Energy bounds for the spin-1 XXZ chain with bonds from the substitution A → AAB, B → AAA

An infinite chain has spins Sₙ of length 1 (ħ = 1). A bond of type A adds SˣₙSˣₙ₊₁ + SʸₙSʸₙ₊₁ + 2 SᶻₙSᶻₙ₊₁ to H, and one of type B adds 0.5 (SˣₙSˣₙ₊₁ + SʸₙSʸₙ₊₁) + SᶻₙSᶻₙ₊₁. The letters are those of the infinite word that A → AAB, B → AAA generates. Bound the ground-state energy per site, e.

Bounds are rounded outwards (lower ones down, upper ones up). Gaps come from the printed bounds.

The word begins AABAABAAAAABAABAAAAABAAB. The letter counts transform by [[2, 3], [1, 0]], with leading eigenvalue 3, so A and B have frequencies 3/4 and 1/4. Counting longer words in the substituted ones gives theirs likewise. Share each term equally among the windows of three spins that hold it. H is the sum of the windows' operators, so e is at least the mean of their lowest levels.

bonds | frequency | operator | lowest level
AA | 1/2 | 0.5 (Sˣ₁Sˣ₂ + Sʸ₁Sʸ₂) + Sᶻ₁Sᶻ₂ + 0.5 (Sˣ₂Sˣ₃ + Sʸ₂Sʸ₃) + Sᶻ₂Sᶻ₃ | −2.25941
AB | 1/4 | 0.5 (Sˣ₁Sˣ₂ + Sʸ₁Sʸ₂) + Sᶻ₁Sᶻ₂ + 0.25 (Sˣ₂Sˣ₃ + Sʸ₂Sʸ₃) + 0.5 Sᶻ₂Sᶻ₃ | −(3 + √15)/4 ≈ −1.71825
BA | 1/4 | 0.25 (Sˣ₁Sˣ₂ + Sʸ₁Sʸ₂) + 0.5 Sᶻ₁Sᶻ₂ + 0.5 (Sˣ₂Sˣ₃ + Sʸ₂Sʸ₃) + Sᶻ₂Sᶻ₃ | −(3 + √15)/4 ≈ −1.71825

So e ≥ −1.9889.

On four spins equal shares give −1.9850. Shares may depend on the word, if they still add up along the chain. These optimized and rounded ones do better:

bonds | frequency | operator | lowest level
AAA | 1/4 | 0.35 (Sˣ₁Sˣ₂ + Sʸ₁Sʸ₂) + 0.35 Sᶻ₁Sᶻ₂ + 0.3 (Sˣ₂Sˣ₃ + Sʸ₂Sʸ₃) + 1.3 Sᶻ₂Sᶻ₃ + 0.35 (Sˣ₃Sˣ₄ + Sʸ₃Sʸ₄) + 0.35 Sᶻ₃Sᶻ₄ | −2.2213
AAB | 1/4 | 0.35 (Sˣ₁Sˣ₂ + Sʸ₁Sʸ₂) + 0.35 Sᶻ₁Sᶻ₂ + 0.4 (Sˣ₂Sˣ₃ + Sʸ₂Sʸ₃) + 1.5 Sᶻ₂Sᶻ₃ + 0.15 (Sˣ₃Sˣ₄ + Sʸ₃Sʸ₄) | −2.0395
ABA | 1/4 | 0.25 (Sˣ₁Sˣ₂ + Sʸ₁Sʸ₂) + 0.15 Sᶻ₁Sᶻ₂ + 0.2 (Sˣ₂Sˣ₃ + Sʸ₂Sʸ₃) + Sᶻ₂Sᶻ₃ + 0.25 (Sˣ₃Sˣ₄ + Sʸ₃Sʸ₄) + 0.15 Sᶻ₃Sᶻ₄ | −1.4663
BAA | 1/4 | 0.15 (Sˣ₁Sˣ₂ + Sʸ₁Sʸ₂) + 0.4 (Sˣ₂Sˣ₃ + Sʸ₂Sʸ₃) + 1.5 Sᶻ₂Sᶻ₃ + 0.35 (Sˣ₃Sˣ₄ + Sʸ₃Sʸ₄) + 0.35 Sᶻ₃Sᶻ₄ | −2.0395

So e ≥ −1.9417.

From above, cut the chain into blocks in symmetrized ground states, so that cut bonds average to zero. For example, open blocks have ground energies −2.732 for A, −1.366 for B, −6.762 for AAA, −5.587 for AAB and −5.883 for ABA. Optimized cuts give e ≤ −1.214 for blocks of up to 2 spins, −1.544 for 4, −1.726 for 6, −1.726 for 8 and −1.803 for 10. With up to six, the main blocks are AAAAA (49.9% of the spins), AABAA (33.5%) and AA (16.6%). After 6 substitutions A and B become blocks of 729 and 729 spins that tile the chain with the frequencies of A and B. On them, matrix-product states of bond dimension 16 have energies of at most −1390.04 and −1390.04, so the mean energy over the mean length gives e ≤ −1.9067.

In the optimized lower bounds below, each window may pass to the next any operator on their common spins, which can beat the shares printed above. A gap is the distance to −1.9067, as a fraction of |e| ≈ 1.9067.

spins | words | equal shares | gap | optimized | gap | time
3 | 3 | −1.9889 | 4.3% | −1.959 | 2.7% | 0.3 s
4 | 4 | −1.9850 | 4.1% | −1.940 | 1.7% | 0.8 s
5 | 6 | −1.951 | 2.3% | −1.9146 | 0.41% | 7 s

Hence −1.9146 ≤ e ≤ −1.9067. The lower bound comes from the optimized windows of five spins in this table, by a separate certificate that is not printed.